Completing the square for a linear rotor in an axial field

(a) A linear rotor has H = L² + V with V = −4 cos θ − 4 cos³θ, in units of its rotational constant. E₀ is its lowest energy. Bound E₀ from below by factorizing H, and from above by a trial state.
(b) As in (a), with V = −4 cos θ − 10 cos³θ.
(c) As in (a), with V = −4 cos θ − 16 cos³θ.

Bounds are rounded outwards (lower ones down, upper ones up). Gaps, and the percentages by which bounds miss, come from the rounded numbers as printed.

(a) The ground state has no node, so work among functions of θ alone. Here ∇²ψ = ψ″ + ψ′ cot θ, with weight sin θ. With c = cos θ ∈ [−1, 1], V = −4c³ − 4c.

For real W(θ), integrating ‖ψ′ + Wψ‖² by parts gives H = A†A + U, with A = d/dθ + W and U = V + div W − W², where div W = W′ + W cot θ. As A†A ≥ 0, E₀ ≥ inf U, and a number lies under U if the difference can be written with no negative term.

With W = a sin θ, U = −4c³ + a²c² + (2a − 4)c − a², and inf U is largest near a = 2.00. For W = 2 sin θ,
  div W = 4c and W² = 4 − 4c²
  U = −4c³ + 4c² − 4
  U + 4 = 4c² − 4c³ = 4c²(1 − c) ≥ 0
so E₀ ≥ −4.

Upper bound. The mean energy of any trial state is at least E₀. Take ψ = 1 + c, so that ψ′ = −sin θ. Averaging over the normalized measure, ⟨cⁿ⁺²⟩/⟨cⁿ⟩ = (n + 1)/(n + 3) and odd moments vanish, so ⟨c²⟩ = 1/3 and ⟨c⁴⟩ = 1/5. Then
  norm = ⟨c² + 2c + 1⟩ = 1/3 + 1 = 4/3
  kinetic = ⟨−c² + 1⟩ = −1/3 + 1 = 2/3
  potential = ⟨−4c⁵ − 8c⁴ − 8c³ − 8c² − 4c⟩ = −8/5 − 8/3 = −64/15
and E₀ ≤ (2/3 − 64/15)/(4/3) = −27/10 = −2.7.

A more flexible state does better. Take ψ = 1 + 3c + 2c², so that ψ′ = (−4c − 3) sin θ. With ⟨c⁶⟩ = 1/7 as well,
  norm = ⟨4c⁴ + 12c³ + 13c² + 6c + 1⟩ = 4/5 + 13/3 + 1 = 92/15
  kinetic = ⟨−16c⁴ − 24c³ + 7c² + 24c + 9⟩ = −16/5 + 7/3 + 9 = 122/15
  potential = ⟨−16c⁷ − 48c⁶ − 68c⁵ − 72c⁴ − 56c³ − 24c² − 4c⟩ = −48/7 − 72/5 − 8 = −1024/35
and E₀ ≤ (122/15 − 1024/35)/(92/15) = −1109/322 < −3.44.

So −4.00 ≤ E₀ ≤ −3.44, a gap of 13% of the zero-point energy (4.37). Numerically (uncertified) E₀ ≈ −3.634. On the same scale the lower bound misses it by 8.4%, and the upper bounds −2.70 and −3.44 by 21% and 4.4%. In the numerical state, ⟨A†A⟩ makes up 1% of E₀ + 4 and ⟨U + 4⟩ the other 99%.

(b) With c = cos θ ∈ [−1, 1], V = −10c³ − 4c.

With W = ac sin θ, U = a²c⁴ − 10c³ + (3a − a²)c² − 4c − a, and inf U is largest near a = 3.30. For W = (10c/3) sin θ,
  div W = 10c² − 10/3 and W² = 100c²/9 − 100c⁴/9
  U = 100c⁴/9 − 10c³ − 10c²/9 − 4c − 10/3
  U + 79/10 = 100c⁴/9 − 10c³ − 10c²/9 − 4c + 137/30 = (100/9)(c² − 9c/20 − 7/20)² + (53/12)(c − 45/53)² + 103/4770 ≥ 0
so E₀ ≥ −79/10 = −7.9.

Upper bound. Take ψ = 1 + 2c, so that ψ′ = −2 sin θ. Averaging over the normalized measure, ⟨cⁿ⁺²⟩/⟨cⁿ⟩ = (n + 1)/(n + 3) and odd moments vanish, so ⟨c²⟩ = 1/3 and ⟨c⁴⟩ = 1/5. Then
  norm = ⟨4c² + 4c + 1⟩ = 4/3 + 1 = 7/3
  kinetic = ⟨−4c² + 4⟩ = −4/3 + 4 = 8/3
  potential = ⟨−40c⁵ − 40c⁴ − 26c³ − 16c² − 4c⟩ = −8 − 16/3 = −40/3
and E₀ ≤ (8/3 − 40/3)/(7/3) = −32/7 < −4.57.

A more flexible state does better. Take ψ = 1 + 6c + 6c², so that ψ′ = (−12c − 6) sin θ. With ⟨c⁶⟩ = 1/7 as well,
  norm = ⟨36c⁴ + 72c³ + 48c² + 12c + 1⟩ = 36/5 + 16 + 1 = 121/5
  kinetic = ⟨−144c⁴ − 144c³ + 108c² + 144c + 36⟩ = −144/5 + 36 + 36 = 216/5
  potential = ⟨−360c⁷ − 720c⁶ − 624c⁵ − 408c⁴ − 202c³ − 48c² − 4c⟩ = −720/7 − 408/5 − 16 = −7016/35
and E₀ ≤ (216/5 − 7016/35)/(121/5) = −5504/847 < −6.49.

So −7.90 ≤ E₀ ≤ −6.49, a gap of 21% of the zero-point energy (6.77). Numerically (uncertified) E₀ ≈ −7.233. On the same scale the lower bound misses it by 9.9%, and the upper bounds −4.57 and −6.49 by 39% and 11%. In the numerical state, ⟨A†A⟩ makes up 37% of E₀ + 79/10 and ⟨U + 79/10⟩ the other 63%.

(c) With c = cos θ ∈ [−1, 1], V = −16c³ − 4c.

With W = ac sin θ, U = a²c⁴ − 16c³ + (3a − a²)c² − 4c − a, and inf U is largest near a = 4.28. For W = (9c/2) sin θ,
  div W = 27c²/2 − 9/2 and W² = 81c²/4 − 81c⁴/4
  U = 81c⁴/4 − 16c³ − 27c²/4 − 4c − 9/2
  U + 301/25 = 81c⁴/4 − 16c³ − 27c²/4 − 4c + 377/50 = (81/4)(c² − 32c/81 − 2/5)² + (1352/215)(c − 43/52)² + 79c²/69660 ≥ 0
so E₀ ≥ −301/25 = −12.04.

Upper bound. Take ψ = 1 + 2c, so that ψ′ = −2 sin θ. Averaging over the normalized measure, ⟨cⁿ⁺²⟩/⟨cⁿ⟩ = (n + 1)/(n + 3) and odd moments vanish, so ⟨c²⟩ = 1/3 and ⟨c⁴⟩ = 1/5. Then
  norm = ⟨4c² + 4c + 1⟩ = 4/3 + 1 = 7/3
  kinetic = ⟨−4c² + 4⟩ = −4/3 + 4 = 8/3
  potential = ⟨−64c⁵ − 64c⁴ − 32c³ − 16c² − 4c⟩ = −64/5 − 16/3 = −272/15
and E₀ ≤ (8/3 − 272/15)/(7/3) = −232/35 < −6.62.

A more flexible state does better. Take ψ = 1 + 10c + 11c², so that ψ′ = (−22c − 10) sin θ. With ⟨c⁶⟩ = 1/7 as well,
  norm = ⟨121c⁴ + 220c³ + 122c² + 20c + 1⟩ = 121/5 + 122/3 + 1 = 988/15
  kinetic = ⟨−484c⁴ − 440c³ + 384c² + 440c + 100⟩ = −484/5 + 128 + 100 = 656/5
  potential = ⟨−1936c⁷ − 3520c⁶ − 2436c⁵ − 1200c⁴ − 504c³ − 80c² − 4c⟩ = −3520/7 − 240 − 80/3 = −16160/21
and E₀ ≤ (656/5 − 16160/21)/(988/15) = −16756/1729 < −9.69.

So −12.04 ≤ E₀ ≤ −9.69, a gap of 27% of the zero-point energy (8.68). Numerically (uncertified) E₀ ≈ −11.321. On the same scale the lower bound misses it by 8.3%, and the upper bounds −6.62 and −9.69 by 54% and 19%. In the numerical state, ⟨A†A⟩ makes up 21% of E₀ + 301/25 and ⟨U + 301/25⟩ the other 79%.